Barta's bound for the Heisenberg model on a polyhedron of 14 quadrilaterals and 2 hexagons

For 20 spins 1/2, H = Σ Sᵢ·Sⱼ over 34 bonds: the path 1–2–…–20, 1–4, 1–12, 2–13, 3–14, 3–18, 4–19, 5–8, 6–19, 7–10, 9–12, 11–16, 11–20, 13–16, 15–18, 17–20. Bound the lowest energy E with total Sᶻ = 0, and the step from E to the lowest energy with Sᶻ = 1.

Bounds are rounded outwards (lower ones down, upper ones up) unless marked “about”. Errors and the step's range come from the printed bounds.

Rotating the sublattice {1,3,5,7,9,11,13,15,17,19} by π about z (Marshall) makes every exchange element −1/2, so E ≥ min Hψ/ψ for any ψ > 0 on the 184,756 configurations with 10 spins down. By Lieb–Mattis the ground state has spin (10 − 10)/2 = 0, so E is its energy. If a counts antiparallel bonds, ψ = 1 has Hψ/ψ = 8.5 − a. As a is at most 34 and averages 34×2×10×10/(20×19) = 340/19, −25.5 ≤ E ≤ −9.394.

Take ψ = tᵃ with t = 1.27. Exchanging an antiparallel bond's spins adds −½t^(the change in a) to the diagonal energy. The worst configuration at 13 of the 25 values of a:
a | configurations | down spins of the worst | Hψ/ψ
34 | 2 | {1,3,5,7,9,11,13,15,17,19} | −8.5 − ½(10t⁻⁴ + 16t⁻⁵ + 8t⁻⁶) ≥ −13.797
29 | 32 | {1,3,5,7,9,11,13,15,16,19} | −6 − ½(t⁵ + 2t⁻¹ + t⁻² + 4t⁻³ + 12t⁻⁴ + 7t⁻⁵ + 2t⁻⁶) ≥ −13.330
27 | 184 | {1,2,5,7,9,11,14,16,17,19} | −5 − ½(3t + 1 + 4t⁻¹ + 4t⁻² + 5t⁻³ + 8t⁻⁴ + 2t⁻⁵) ≥ −13.281
25 | 1176 | {2,3,4,7,8,11,12,15,17,19} | −4 − ½(3t + 5 + 4t⁻¹ + 4t⁻² + 5t⁻³ + 2t⁻⁴ + 2t⁻⁵) ≥ −13.128
23 | 4776 | {3,4,6,8,10,11,12,14,17,18} | −3 − ½(t⁵ + t² + 4t + 4 + 2t⁻¹ + 3t⁻² + 3t⁻³ + 5t⁻⁴) ≥ −13.410
21 | 13,400 | {3,4,5,7,9,11,12,14,17,18} | −2 − ½(t⁵ + 3t² + 5t + 4 + t⁻¹ + 4t⁻² + t⁻³ + 2t⁻⁴) ≥ −13.509
19 | 24,360 | {3,4,5,7,10,11,12,14,17,18} | −1 − ½(t⁵ + 4t² + 5t + 7 + 2t⁻¹) ≥ −13.341
17 | 26,144 | {2,3,4,5,7,10,11,13,16,17} | −½(t⁵ + 2t⁴ + 4t² + 5t + 5) ≥ −13.155
15 | 15,488 | {1,2,3,7,8,9,15,16,17,18} | 1 − ½(t⁶ + 3t⁴ + t³ + 4t² + 4t + 2) ≥ −12.791
13 | 5368 | {2,3,5,6,7,8,13,14,16,17} | 2 − ½(t⁶ + t⁵ + 4t⁴ + t³ + 4t² + 2t) ≥ −12.473
11 | 1168 | {2,3,5,6,7,8,13,14,15,16} | 3 − ½(t⁶ + t⁵ + 4t⁴ + 3t³ + 2t²) ≥ −10.639
9 | 120 | {1…8,13,14} | 4 − ½(t⁶ + 5t⁴ + 2t³ + t²) ≥ −7.457
7 | 8 | {1,4…12} | 5 − ½(t⁶ + 3t⁴ + 2t³ + t²) ≥ −3.855
The other values of a give at least −13.726, so E ≥ −13.797.

For comparison, H is the sum of the stars of 3 and 4 bonds around {1,3,5,7,9,11,13,15,17,19}, with the minima −(3 + 2)/4 and −(4 + 2)/4, so E ≥ −6×1.25 − 4×1.5 = −13.5.

The eigenvector certifies −12.36786 ≤ E ≤ −12.36785. Barta's and Rayleigh's bounds, each optimized, with parameters counted after symmetry and errors relative to that upper end:
  tᵃ (1 parameter, 0.3 s): −13.748 (11%) and −11.951 (3.4%)
  a factor per bond (12 parameters, 0.5 s): −13.564 (9.7%) and −12.002 (3.0%)
  + pairs at distance 2 (28 parameters, 1 s): −13.398 (8.3%) and −12.146 (1.8%)
  + all pairs (54 parameters, 6 s): −13.069 (5.7%) and −12.233 (1.1%)
Rayleigh's best t is about 1.367, and at its unrounded value Barta's bound is about −18.1.

With 9 spins down, such functions give [−12.646, −11.86]. So by them alone the singlet–triplet gap lies between −12.646 + 12.233 = −0.413 and −11.86 + 13.069 = 1.209, which doesn't even show its sign. That sector's eigenvector certifies [−11.92378, −11.92377], and the two eigenvectors narrow the difference to [0.44407, 0.44409].